The band edge of a layered potential

(a) A particle on the line has H = −d²/dx² + V (ħ²/2m = 1). V is periodic, and each period has layers of widths w = (1/2, 1, 1) and heights h = (0, 4, 1). Enclose the bottom E₀ of the spectrum.
(b) As in (a), with h = (0, 6, 1).
(c) As in (a), with h = (0, 16, 1).

Bounds are rounded outwards (lower ones down, upper ones up), the free gap is rounded down, and the rank-one test's sum is rounded up. Percentages come from the rounded numbers as printed.

(a) The bottom belongs to a periodic function, and H ≥ V + W′ − W² for any W. The mean of V is μ = (4 + 1)/(5/2) = 2, an upper bound. With W′ = μ − V, W passes the interfaces at 0, 1, −1, 0 plus a constant, so centring it gives E₀ ≥ 2 − 1² = 1.

On one period −d²/dx² ≥ Δ(1 − |1⟩⟨1|), with Δ ≤ 4π²/(Σw)², the free gap, and |1⟩ the normalized constant. By Cauchy–Schwarz, H ≥ E if E < Δ and Σw/(h + Δ − E) ≤ Σw/Δ. Here 16π²/25 > 25/4 = Δ, and E = 19/12 passes the rank-one test: 3/28 + 3/26 + 3/17 ≤ 0.399 ≤ 2/5. So E₀ ≥ 19/12 > 1.5833.

For an upper bound let g be periodic with mean zero and g″ = V − μ, so that ∫Vg = −∫g′². At depth t in each layer, the first-order correction is
  g = 11/40 − t/10 − t²: ∫g′² = 133/600, ∫g² = 57/3200
  g = −1/40 − 11t/10 + t²: ∫g′² = 103/300, ∫g² = 311/4800
  g = −1/8 + 9t/10 − t²/2: ∫g′² = 73/300, ∫g² = 191/4800
In all ∫g′² = 97/120, ∫g² = 47/384 and ∫(V − μ)g² = 13/240. So 1 + (5/6)g gives E₀ ≤ 2 + (−679/864 + 65/1728)/(5/2 + 1175/13824) = 61126/35735 < 1.7106.

So 1.5833 ≤ E₀ ≤ 1.7106, a gap of 44% of the depth below V's mean (0.292). Numerically (uncertified) E₀ ≈ 1.70785. On the same scale the lower bounds 1.0000 and 1.5833 miss it by 242% and 43%, and the upper bounds 2.0000 and 1.7106 by 100% and 0.94%.

(b) The mean of V is μ = (6 + 1)/(5/2) = 14/5, an upper bound. With W′ = μ − V, W passes the interfaces at 0, 7/5, −9/5, 0 plus a constant, so centring it gives E₀ ≥ 14/5 − (8/5)² = 6/25 = 0.24.

Here 16π²/25 > 25/4 = Δ, and E = 15/8 passes the rank-one test: 4/35 + 8/83 + 8/43 ≤ 0.3968 ≤ 2/5. So E₀ ≥ 15/8 = 1.875.

At depth t in each layer, the first-order correction is
  g = 17/40 − 3t/10 − 7t²/5: ∫g′² = 349/600, ∫g² = 1823/48000
  g = −3/40 − 17t/10 + 8t²/5: ∫g′² = 259/300, ∫g² = 4043/24000
  g = −7/40 + 3t/2 − 9t²/10: ∫g′² = 63/100, ∫g² = 881/8000
In all ∫g′² = 83/40, ∫g² = 1013/3200 and ∫(V − μ)g² = 469/2000. So 1 + (3/4)g gives E₀ ≤ 14/5 + (−249/128 + 4221/32000)/(5/2 + 9117/51200) < 2.123.

So 1.875 ≤ E₀ ≤ 2.123, a gap of 36% of the depth below V's mean (0.685). Numerically (uncertified) E₀ ≈ 2.1146. On the same scale the lower bounds 0.240 and 1.875 miss it by 274% and 35%, and the upper bounds 2.800 and 2.123 by 100% and 1.2%.

(c) The mean of V is μ = (16 + 1)/(5/2) = 34/5, an upper bound. With W′ = μ − V, W passes the interfaces at 0, 17/5, −29/5, 0 plus a constant, so centring it gives E₀ ≥ 34/5 − (23/5)² = −359/25 = −14.36, no better than min V.

Here 16π²/25 > 25/4 = Δ, and E = 5/2 passes the rank-one test: 2/15 + 4/79 + 4/19 ≤ 0.3945 ≤ 2/5. So E₀ ≥ 5/2 = 2.5.

At depth t in each layer, the first-order correction is
  g = 47/40 − 13t/10 − 17t²/5: ∫g′² = 2989/600, ∫g² = 4101/16000
  g = −13/40 − 47t/10 + 23t²/5: ∫g′² = 2119/300, ∫g² = 34123/24000
  g = −17/40 + 9t/2 − 29t²/10: ∫g′² = 1609/300, ∫g² = 23923/24000
In all ∫g′² = 2089/120, ∫g² = 25679/9600 and ∫(V − μ)g² = 33337/6000. So 1 + (1/2)g gives E₀ ≤ 34/5 + (−2089/160 + 33337/24000)/(5/2 + 25679/38400) < 3.12.

So 2.50 ≤ E₀ ≤ 3.12, a gap of 17% of the depth below V's mean (3.73). Numerically (uncertified) E₀ ≈ 3.067. On the same scale the lower bounds −14.36 and 2.50 miss it by 467% and 15%, and the upper bounds 6.80 and 3.12 by 100% and 1.4%.